Bounds on the magnetization of the Hubbard model on the chain at n = 1

Spin-½ electrons move on an infinite one-dimensional lattice. The bonds are j–(j+1). Each site has two bonds.

  H = −Σ_bonds t T_ij + Σ_sites (U/2) q_i²,

with T_ij = Σ_σ (c†_iσ c_jσ + h.c.) and q_i = n_i − 1. Here t = 1 and U = 8. There is n = 1 electron per site. Let m be twice the total Sᶻ per site, and e(m) the lowest energy per site at that m. How large can m be in a ground state, with and without a field term −b m?

Bounds are rounded outwards (lower ones down, upper ones up), and trial values Φ up; a tiny safety margin can shift even round values. Percentages come from the printed numbers, and the percentage of saturation is rounded up.

Lower bounds come from Anderson's argument. In a symmetry-averaged state equivalent terms have equal means, so one cell of H − 2bSᶻ has the same mean as any cluster operator h with the same total coefficient for each type of term. That mean is at least the lowest level of h over all particle numbers. The coefficients are optimized on the sites 0 1 2 3, and then on 0 1 2 3 4 5 6, there with T_ij and S_i·S_j allowed on further pairs (S_i the spin at i), in 3 s a point. Upper bounds are from matrix-product states of bond dimension up to 56. The gap between the two is given relative to the energy 0.3275 that the lowest trial state gains over uncorrelated sites, filled at random so as to minimize just the on-site terms. These have energy 0.

At m = 1/5, with sites numbered from 1 as listed, the coefficients on four sites, at b = 0.24, round to
  h = −0.52(T_12 + T_34)/2 − 0.48 T_23 + 0.13(q_1² + q_4²)/2 + 3.87(q_2² + q_3²)/2 − 0.12(Sᶻ_1 + Sᶻ_4)/2 − 0.36(Sᶻ_2 + Sᶻ_3)/2.
With 0, 1, 2, … electrons the lowest levels are about 4.00, 1.47, −0.17, −0.33, −0.390, −0.33, −0.17, 1.47, 4.00. The proved minimum gives e ≥ −0.3904 + 0.24 × 0.2 = −0.3424. A separate certificate, not shown, has less rounded coefficients, and its own minimum over all particle numbers gives −0.3405.

At m = 2/3, the coefficients on four sites, at b = 0.49, round to
  h = −0.5(T_12 + T_34)/2 − 0.5 T_23 + 0.1(q_1² + q_4²)/2 + 3.9(q_2² + q_3²)/2 − 0.24(Sᶻ_1 + Sᶻ_4)/2 − 0.74(Sᶻ_2 + Sᶻ_3)/2.
The levels are about 4.00, 1.34, −0.33, −0.42, −0.492, −0.42, −0.33, 1.34, 4.00. The proved minimum gives e ≥ −0.4920 + 0.49 × 2/3 ≥ −0.1654. A separate certificate with less rounded coefficients gives −0.1647.

The table's other lower bounds, including all those on 7 sites, come from separate certificates that are not shown. Unless stated otherwise, what follows uses the better lower bound in each row. Full polarization is m = 1. Each certificate holds at every m, as a line of slope b below e(m).
m | lower bound, 4 sites | lower bound, 7 sites | upper bound | gap | the better bound's line
0 | −0.3761 | −0.3347 | −0.3275 | 2.2% | −0.3347
1/5 | −0.3405 | −0.3155 | −0.3081 | 2.3% | −0.3577 + 0.211m
1/3 | −0.3038 | −0.2822 | −0.2765 | 1.7% | −0.3772 + 0.285m
1/2 | −0.2470 | −0.2253 | −0.2210 | 1.3% | −0.4233 + 0.396m
3/5 | −0.1977 | −0.1844 | −0.1815 | 0.89% | −0.4364 + 0.42m
2/3 | −0.1647 | −0.1561 | −0.1532 | 0.89% | −0.4441 + 0.432m
The fully polarized state is a single product state, with e(1) = 0 exactly.

Without a field, no line may lie above a trial energy at the ground state's m. Here the state with m = 0 reaches −0.3275, so m ≤ (−0.3275 + 0.3577)/0.211 ≤ 0.15. That is 15% of saturation at most. The lattice is bipartite with equal sublattices and half filled, so by Lieb's theorem finite periodic samples of even length have singlet ground states. By convexity and spin reversal e(0) is the minimum, so full polarization costs at least 0.0000 + 0.3275 = 0.3275 and at most 0.0000 + 0.3347 = 0.3347 per site. To beat the state with m = 2/3, saturation needs b ≥ (0.0000 + 0.1532)/(1/3) ≥ 0.459.

In a field, m minimizes e − bm. A line a + sm and a trial value Φ of e − bm then require a + (s − b)m ≤ Φ.
  At b = 0.08 the state with m = 0 reaches −0.3275, so m ≤ (−0.3275 + 0.3577)/(0.211 − 0.08) ≤ 0.24.
  At b = 0.18 the state with m = 1/5 reaches −0.3441, so m ≥ (−0.3441 + 0.3347)/(0 − 0.18) ≥ 0.05 and m ≤ (−0.3441 + 0.3772)/(0.285 − 0.18) ≤ 0.32.
  At b = 0.26 the state with m = 1/3 reaches −0.3631, so m ≥ (−0.3631 + 0.3577)/(0.211 − 0.26) ≥ 0.11 and m ≤ (−0.3631 + 0.4233)/(0.396 − 0.26) ≤ 0.45.
  At b = 0.34 the state with m = 1/2 reaches −0.3910, so m ≥ (−0.3910 + 0.3577)/(0.211 − 0.34) ≥ 0.25 and m ≤ (−0.3910 + 0.4364)/(0.42 − 0.34) ≤ 0.57.

Convexity also brackets the field that holds a given m between chords:
  m = 1/5: b ≥ (−0.3155 + 0.3275)/0.2 ≥ 0.06 and b ≤ (−0.2765 + 0.3155)/(2/15) ≤ 0.30
  m = 1/3: b ≥ (−0.2822 + 0.3081)/(2/15) ≥ 0.19 and b ≤ (−0.2210 + 0.2822)/(1/6) ≤ 0.37
  m = 1/2: b ≥ (−0.2253 + 0.2765)/(1/6) ≥ 0.30 and b ≤ (−0.1532 + 0.2253)/(1/6) ≤ 0.44
  m = 3/5: b ≥ (−0.1844 + 0.2210)/0.1 ≥ 0.36 and b ≤ (0.0000 + 0.1844)/0.4 ≤ 0.47
  m = 2/3: b ≥ (−0.1561 + 0.2210)/(1/6) ≥ 0.38 and b ≤ (0.0000 + 0.1561)/(1/3) ≤ 0.47